Proving the ground-state spin of the dication of bicyclo[3.1.0]hexatriene as a site energy varies

The neutral parent is C₆H₄, with the SMILES C1=CC2=CC2=C1. Its six carbons, numbered in that order, have one π orbital each, and the seven bonds are 1–2–3–4–5–6, 1–6 and 3–5. The Hamiltonian is H = −t Σ hᵢⱼ + U Σ nᵢ↑nᵢ↓ + V Σ (nᵢ − 1)(nⱼ − 1), where hᵢⱼ = Σσ (c†ᵢσ cⱼσ + h.c.) hops along a bond. Here t = 1, U = 4 and V = 1 on the bonds, so energies are in units of t.

Let H(λ) be this Hamiltonian with the energy of atom 1 raised by λ. E(S) is the finite model's lowest energy with four electrons and total spin S. Which spin is lowest at each point of 0 ≤ λ ≤ 6?

Lower bounds are rounded down, intervals where the spin is proved are rounded inwards, and those that contain a crossing outwards. Percentages come from the printed intervals.

Values on a grid prove nothing in between, but each E is a minimum of functions linear in λ, and so is concave. It therefore lies above the chord through any two lower bounds, between their points, and below the straight line ⟨H(λ)⟩ of any one trial state, whose slope is that state's occupation of the shifted sites. The lower bounds below come from verified Cholesky factorizations (the numbers of multiplets are 105 for S = 0 and 105 for S = 1; 0.2 s in all), and the lines from the lowest state at each point, rounded upwards.

λ | E(0) ≥ | line above E(0) | E(1) ≥ | line above E(1) | other spins ≥
0 | −5.5196 | −5.5195 + 0.7608λ | −5.3964 | −5.3963 + 0.561λ | −3.1028
0.6 | −5.1208 | −5.4607 + 0.5667λ | −5.0963 | −5.3602 + 0.44λ | −2.7375
1 | −4.9198 | −5.3601 + 0.4404λ | −4.9356 | −5.3006 + 0.3652λ | −2.5405
1.4 | −4.7661 | −5.2308 + 0.332λ | −4.8030 | −5.2224 + 0.2997λ | −2.3794
2 | −4.6048 | −5.0345 + 0.215λ | −4.6477 | −5.0911 + 0.2218λ | −2.1945
3 | −4.4481 | −4.7863 + 0.1128λ | −4.4720 | −4.8852 + 0.1378λ | −1.9926
3.8 | −4.3750 | −4.656 + 0.074λ | −4.3789 | −4.7514 + 0.0981λ | −1.8892
4 | −4.3609 | −4.6302 + 0.0674λ | −4.3601 | −4.7224 + 0.0906λ | −1.8686
4.5 | −4.3307 | −4.5744 + 0.0542λ | −4.3188 | −4.6567 + 0.0752λ | −1.8237
6 | −4.2687 | −4.4579 + 0.0316λ | −4.2305 | −4.5069 + 0.0461λ | −1.7293

The lines above E(0) from λ = 4.5 and 6 meet at λ ≈ 5.154867, at a height of −4.2950. The nearest rival chord, under E(1), is at −4.2803 there and clears both ends too, so S = 0 on that whole interval. Between λ = 0.6 and 1, the chord under E(1) minus the line −5.4607 + 0.5667λ above E(0) goes from 0.02438 to −0.0416, which gives S = 0 from 0.6 up to 0.74. Between λ = 1 and 0.6, the chord under E(0) minus the line −5.3006 + 0.3652λ above E(1) goes from 0.0156 to −0.03932, which gives S = 1 from 1 down to 0.89. The points were chosen one at a time, each near the middle of a long stretch that was still open. Using every interval's chords and the lines from its two ends, they decide this much:

point added | proved | share of the range left open
0 and 6 | S = 0 on (0, 0.21) and (5.77, 6) | 93%
4 | S = 0 on (0, 0.24), (4, 4.19) and (4.87, 6) | 74%
2 | S = 0 on (0, 0.31), (4, 4.19) and (4.87, 6); S = 1 on (1.82, 2.42) | 63%
3 | S = 0 on (0, 0.31), (3.99, 4.19) and (4.87, 6); S = 1 on (1.82, 3.73) | 41%
1 | S = 0 on (0, 0.41), (3.99, 4.19) and (4.87, 6); S = 1 on (0.94, 1.31) and (1.55, 3.73) | 29%
4.5 | S = 0 on (0, 0.41) and (3.99, 6); S = 1 on (0.94, 1.31) and (1.55, 3.73) | 17%
0.6 | S = 0 on (0, 0.74) and (3.99, 6); S = 1 on (0.89, 1.31) and (1.55, 3.73) | 11%
3.8 | S = 0 on (0, 0.74) and (3.99, 6); S = 1 on (0.89, 1.31) and (1.55, 3.95) | 7.2%
1.4 | S = 0 on (0, 0.74) and (3.99, 6); S = 1 on (0.89, 3.95) | 3.2%

The singlet and the triplet cross somewhere in 0.74 ≤ λ ≤ 0.89. At λ = 1 their lines' slopes are 0.4404 and 0.3652, so raising λ favours the triplet. The triplet and the singlet cross somewhere in 3.95 ≤ λ ≤ 3.99. At λ = 4 their lines' slopes are 0.0906 and 0.0674, so raising λ favours the singlet.